Three strictly correlated electrons in a nanocrystal of 13 cubes

In continuous space, the density ρ is constant on unit cubes, listed with their lowest corners: A (1,0,0) 0.35, B (1,1,0) 0.15, C (0,2,0) 0.4, D (1,2,0) 0.25, E (0,3,0) 0.2, F (1,3,0) 0.1, G (1,4,0) 0.35, H (0,2,1) 0.15, J (1,2,1) 0.15, K (2,2,1) 0.35, L (0,3,1) 0.2, M (1,3,1) 0.25, P (2,2,2) 0.1. Pairs at distance d repel with w = 1/d. V is the least mean repulsion of any plan, a joint distribution of the 3 positions with density ρ.

Bounds on V are rounded outwards (lower ones down, upper ones up). Gaps come from the printed numbers.

With ∫rρ = (4, 8.1, 2.8) and ∫r²ρ = 36.40, the mean d² of a pair is at most (36.40 − 89.45/3) ≈ 6.58, which would need a fixed centre of mass. As w is falling and convex in d², V ≥ 1.169.

A plan on cell centres becomes a continuous one, with the same distances, when all particles slide together across their cells. This one gives V ≤ 1.423:
probability | cells | d² | repulsion, rounded
0.1 | ACM | 5, 10, 3 | 0.447 + 0.316 + 0.577 = 1.340
0.1 | ADL | 4, 11, 3 | 0.500 + 0.302 + 0.577 = 1.379
0.05 | ADM | 4, 10, 2 | 0.500 + 0.316 + 0.707 = 1.523
0.1 | AEJ | 10, 5, 3 | 0.316 + 0.447 + 0.577 = 1.340
0.1 | BEM | 5, 5, 2 | 0.447 + 0.447 + 0.707 = 1.601
0.05 | BFH | 4, 3, 3 | 0.500 + 0.577 + 0.577 = 1.654
0.05 | CGJ | 5, 2, 5 | 0.447 + 0.707 + 0.447 = 1.601
0.25 | CGK | 5, 5, 6 | 0.447 + 0.447 + 0.408 = 1.302
0.1 | DLP | 3, 5, 6 | 0.577 + 0.447 + 0.408 = 1.432
0.05 | FHK | 3, 3, 4 | 0.577 + 0.577 + 0.500 = 1.654
0.05 | GHK | 6, 6, 4 | 0.408 + 0.408 + 0.500 = 1.316

For a lower bound, take any plan and round each coordinate up or down at random, independently and without bias, to a mesh of spacing h. That adds a variance of h²/6 on average, so if w″ ≤ κ the repulsion rises by at most κh²/6 for each pair and axis, or 3κh²/2 in all. Lowering 1/d to (3c² − d²)/(2c³) for d < c makes κ = 2/c³. Whatever the plan, each cell's weight goes equally to its corners, giving node occupations m. So for any potential u on the nodes, the rounded plan costs at least the mesh bound, Σmu + min(repulsion − Σu), minimized over all their configurations. For h = 1 and c = 2.6, with an optimal u rounded:
y = 0, z = 0, x = 1, 2: m = 0.04375, 0.04375; u = 0.009, 0
y = 1, z = 0, x = 1, 2: m = 0.0625, 0.0625; u = 0.177, 0.154
y = 2, z = 0, x = 0, 1, 2: m = 0.05, 0.1, 0.05; u = 0.24, 0.348, 0.317
y = 3, z = 0, x = 0, 1, 2: m = 0.075, 0.11875, 0.04375; u = 0.293, 0.4, 0.358
y = 4, z = 0, x = 0, 1, 2: m = 0.025, 0.08125, 0.05625; u = 0.201, 0.293, 0.262
y = 5, z = 0, x = 1, 2: m = 0.04375, 0.04375; u = 0.119, 0.099
y = 0, z = 1, x = 1, 2: m = 0.04375, 0.04375; u = 0.031, 0.029
y = 1, z = 1, x = 1, 2: m = 0.0625, 0.0625; u = 0.23, 0.192
y = 2, z = 1, x = 0, 1, 2, 3: m = 0.06875, 0.1375, 0.1125, 0.04375; u = 0.306, 0.412, 0.383, 0.202
y = 3, z = 1, x = 0, 1, 2, 3: m = 0.11875, 0.2125, 0.1375, 0.04375; u = 0.35, 0.464, 0.441, 0.251
y = 4, z = 1, x = 0, 1, 2: m = 0.05, 0.1375, 0.0875; u = 0.253, 0.362, 0.328
y = 5, z = 1, x = 1, 2: m = 0.04375, 0.04375; u = 0.151, 0.133
y = 2, z = 2, x = 0, 1, 2, 3: m = 0.01875, 0.0375, 0.075, 0.05625; u = 0.224, 0.332, 0.301, 0.153
y = 3, z = 2, x = 0, 1, 2, 3: m = 0.04375, 0.09375, 0.10625, 0.05625; u = 0.276, 0.384, 0.35, 0.188
y = 4, z = 2, x = 0, 1, 2: m = 0.025, 0.05625, 0.03125; u = 0.189, 0.289, 0.246
y = 2, z = 3, x = 2, 3: m = 0.0125, 0.0125; u = 0.122, 0.033
y = 3, z = 3, x = 2, 3: m = 0.0125, 0.0125; u = 0.157, 0.063
Rounded down, Σmu is 0.8729 and the minimum is 0.2515, with particles at (2, 1, 1), (0, 3, 1) and (2, 4, 1).

Finer meshes, with upper bounds from sliding plans across cells of side h (the best of which stands for V in gap/V), give
h | nodes | c | mesh bound | 3κh²/2, rounded up | V ≥ | V ≤ | gap/V | time
1 | 47 | 2.6 | 1.124 | 0.171 | 0.953 | 1.423 | 36% | 0.05 s
1/2 | 215 | 2.2 | 1.229 | 0.071 | 1.158 | 1.321 | 12% | 1 s
None of these lower bounds beats the first one, from the moments.

Averages over the finest plan (uncertified):
one electron in | the others' centre | nearest neighbour
A, around (1.5, 0.5, 0.5) | (1.2, 3.2, 1.0) | 2.5
B, around (1.5, 1.5, 0.5) | (1.2, 3.3, 1.1) | 2.1
C, around (0.5, 2.5, 0.5) | (1.8, 3.0, 1.2) | 1.9
D, around (1.5, 2.5, 0.5) | (1.2, 2.8, 1.3) | 1.8
E, around (0.5, 3.5, 0.5) | (1.7, 2.1, 1.1) | 1.9
F, around (1.5, 3.5, 0.5) | (1.2, 2.0, 1.1) | 1.9
G, around (1.5, 4.5, 0.5) | (1.3, 2.3, 1.0) | 2.2
H, around (0.5, 2.5, 1.5) | (1.7, 3.1, 0.6) | 1.9
J, around (1.5, 2.5, 1.5) | (1.2, 2.8, 0.4) | 1.9
K, around (2.5, 2.5, 1.5) | (0.9, 3.0, 0.7) | 2.0
L, around (0.5, 3.5, 1.5) | (1.7, 2.2, 0.9) | 1.9
M, around (1.5, 3.5, 1.5) | (1.2, 2.0, 0.6) | 1.8
P, around (2.5, 2.5, 2.5) | (1.0, 2.9, 0.7) | 2.4